A quantum dot of 14 unit cubes in two layers

Layer 1:
· · · A B
· C D E ·
F G H I ·
J K L · ·

Layer 2:
· · · · ·
· · · · ·
M N · · ·
· · · · ·

Layers are stacked along z, with x to the right and y up the page. Bound the lowest eigenvalue λ of the continuum −∇² in the union of A to N, with ψ = 0 on its surface. How much does λ rise when one cube is removed?

Bounds, including those on each rise, are rounded outwards (lower ones down, upper ones up). Gaps and rises come from the printed bounds.

Enlarging the dot lowers λ, so the enclosing 5×4×2 box gives λ ≥ π²(1/25 + 1/16 + 1/4) ≥ 3.479. The ball of the same volume 14, with a radius just under 1.4952, lies lower too (Faber–Krahn), so λ ≥ π²/1.4952² ≥ 4.414. Along a wall-to-wall chord of length ℓ, the kinetic energy is at least π²/ℓ² per unit probability. Summed over the axis-parallel chords through a point, 1/ℓ² is 1/16 + 1/9 + 1/4 = 61/144 in G; 1/16 + 1/4 + 1/4 = 9/16 in F; 1/16 + 1/9 + 1 = 169/144 in H and I; 1/9 + 1/9 + 1 = 11/9 in C, D, E, K and L; 1/9 + 1/4 + 1 = 49/36 in A and J; 1/4 + 1/4 + 1 = 3/2 in M and N; and no less in B. So λ ≥ 61π²/144 ≥ 4.180.

A plane section, which costs at least its own lowest level (certified separately), can replace two of the chords. Each cube then pays for its section and for the chord normal to it.

normal | sections and their lower bounds | a cheapest cube | λ ≥
x | CGKN 8.10; FJM 9.58; AEI, DHL 10.96; B 19.73 | G: 8.10 + π²/16 | 8.71
y | FGHIMN 4.69; CDE, JKL 10.96; AB 12.33 | G: 4.69 + π²/9 | 5.78
z | ABCDEFGHIJKL 2.29; MN 12.33 | F: 2.29 + π²/4 | 4.75

The inscribed 3×2×1 box CDEGHI gives λ ≤ 49π²/36 ≤ 13.44. A better trial state mixes the normalized ground states of four boxes, each extended by zero: u₁ on CDEGHI (3×2×1, level 13.44), u₂ on FGHJKL (3×2×1, level 13.44), u₃ on FGMN (2×1×2, level 14.81) and u₄ on FGHI (4×1×1, level 20.36). Where they overlap, (∫uᵢuⱼ, ∫∇uᵢ·∇uⱼ) is (0.193, 1.46) for u₁u₂; (0.0671, 0.0973) for u₁u₃; (0.535, 6.92) for u₁u₄ and u₂u₄; (0.291, 1.77) for u₂u₃; (0.361, 4.66) for u₃u₄. These are rounded to the safe side, and ψ = 8u₁ + 10u₂ + 7u₃ − 2u₄ has ∫ψ² ≥ 247.5072 and ∫|∇ψ|² ≤ 2874.8676, so λ ≤ 11.62.

Hersch's method gives each shared face its own number p, and adds p∫ψ² over that face to the energy on one side and −p∫ψ² on the other, which changes nothing in total. Each cube then separates into intervals with these Robin coefficients at their ends (∞ at walls), and λ is at least the lowest cube's level. The table gives each interval's two coefficients and its ground state, with rounded constants and coordinates measured within the cube, and adds up the exact levels, each rounded down.

cube | x ends: ground state | y | z | level ≥
A | (∞, 3.1): sin(2.47x) | (−2.5, ∞): sinh(2.46(1−y)) | (∞, ∞): sin(πz) | 6.09 − 6.08 + 9.86 = 9.87
B | (−3.1, ∞): sinh(3.09(1−x)) | (∞, ∞): sin(πy) | (∞, ∞): sin(πz) | −9.54 + 9.86 + 9.86 = 10.18
C | (∞, 0.9): sin(1.99x) | (−2.1, ∞): sinh(2.03(1−y)) | (∞, ∞): sin(πz) | 3.97 − 4.12 + 9.86 = 9.71
D | (−0.9, 1.2): sinh(0.844(1−x) + 0.87) | (−0.8, ∞): sin(0.759(1−y)) | (∞, ∞): sin(πz) | −0.72 + 0.57 + 9.86 = 9.71
E | (−1.2, ∞): sinh(0.790(1−x)) | (−0.5, 2.5): sin(0.667(1−y) + 0.26) | (∞, ∞): sin(πz) | −0.63 + 0.44 + 9.86 = 9.67
F | (∞, −0.9): sin(0.542x) | (1.6, ∞): sin(2.20(1−y)) | (∞, 1.3): sin(2.12z) | 0.29 + 4.83 + 4.49 = 9.61
G | (0.9, 1.3): cos(1.35x − 0.59) | (1.4, 2.1): cos(1.62y − 0.71) | (∞, 2): sin(2.29z) | 1.82 + 2.63 + 5.23 = 9.68
H | (−1.3, 1.9): sinh(1.26(1−x) + 0.80) | (1, 0.8): cos(1.25y − 0.68) | (∞, ∞): sin(πz) | −1.59 + 1.55 + 9.86 = 9.82
I | (−1.9, ∞): sinh(1.80(1−x)) | (∞, 0.5): sin(1.84y) | (∞, ∞): sin(πz) | −3.24 + 3.37 + 9.86 = 9.99
J | (∞, −0.3): sin(1.35x) | (∞, −1.6): sinh(1.43y) | (∞, ∞): sin(πz) | 1.82 − 2.04 + 9.86 = 9.64
K | (0.3, 1): cos(1.04x − 0.28) | (∞, −1.4): sinh(1.14y) | (∞, ∞): sin(πz) | 1.08 − 1.31 + 9.86 = 9.63
L | (−1, ∞): (1−x) | (∞, −1): y | (∞, ∞): sin(πz) | 9.86
M | (∞, −0.7): sin(0.921x) | (∞, ∞): sin(πy) | (−1.3, ∞): sinh(0.978(1−z)) | 0.84 + 9.86 − 0.96 = 9.74
N | (0.7, ∞): sin(1.92(1−x)) | (∞, ∞): sin(πy) | (−2, ∞): sinh(1.92(1−z)) | 3.68 + 9.86 − 3.67 = 9.87

Hence λ ≥ 9.61, set by F, which beats the planes' 8.71. Subdividing tightens this. Each row below uses the optimal p on its grid for the lower bound, and Rayleigh–Ritz with piecewise triquadratic functions for the upper one. Graded parts grow as 1:3:5 from both ends.

parts per side | numbers p | functions | lower | upper | gap/upper | time
1 | 18 | 37 | 9.72 | 10.91 | 11% | 9 ms
2 equal | 240 | 555 | 9.97 | 10.73 | 7.1% | 40 ms
4 equal | 2304 | 5719 | 10.27 | 10.64 | 3.5% | 0.7 s
4 graded | 2304 | 5719 | 10.36 | 10.62 | 2.4% | 0.7 s
6 graded | 8208 | 20867 | 10.47 | 10.60 | 1.2% | 4.8 s

Removing a cube can only raise λ. The same method encloses the new level, here for seven of the cubes, favouring the well-occupied ones, beside the (uncertified) probability that each held before. Rises are measured from [10.47, 10.60].

removed | probability | lower | upper | rise
C | 3.8% | 11.17 | 11.39 | 5.3% to 8.8%
F | 13% | 11.81 | 11.99 | 11% to 15%
G | 44% | 14.08 | 14.18 | 32% to 36%
H | 9.7% | 11.40 | 11.66 | 7.5% to 12%
J | 3.6% | 11.06 | 11.32 | 4.3% to 8.2%
K | 9.7% | 11.99 | 12.24 | 13% to 17%
L | 2.3% | 10.78 | 11.07 | 1.6% to 5.8%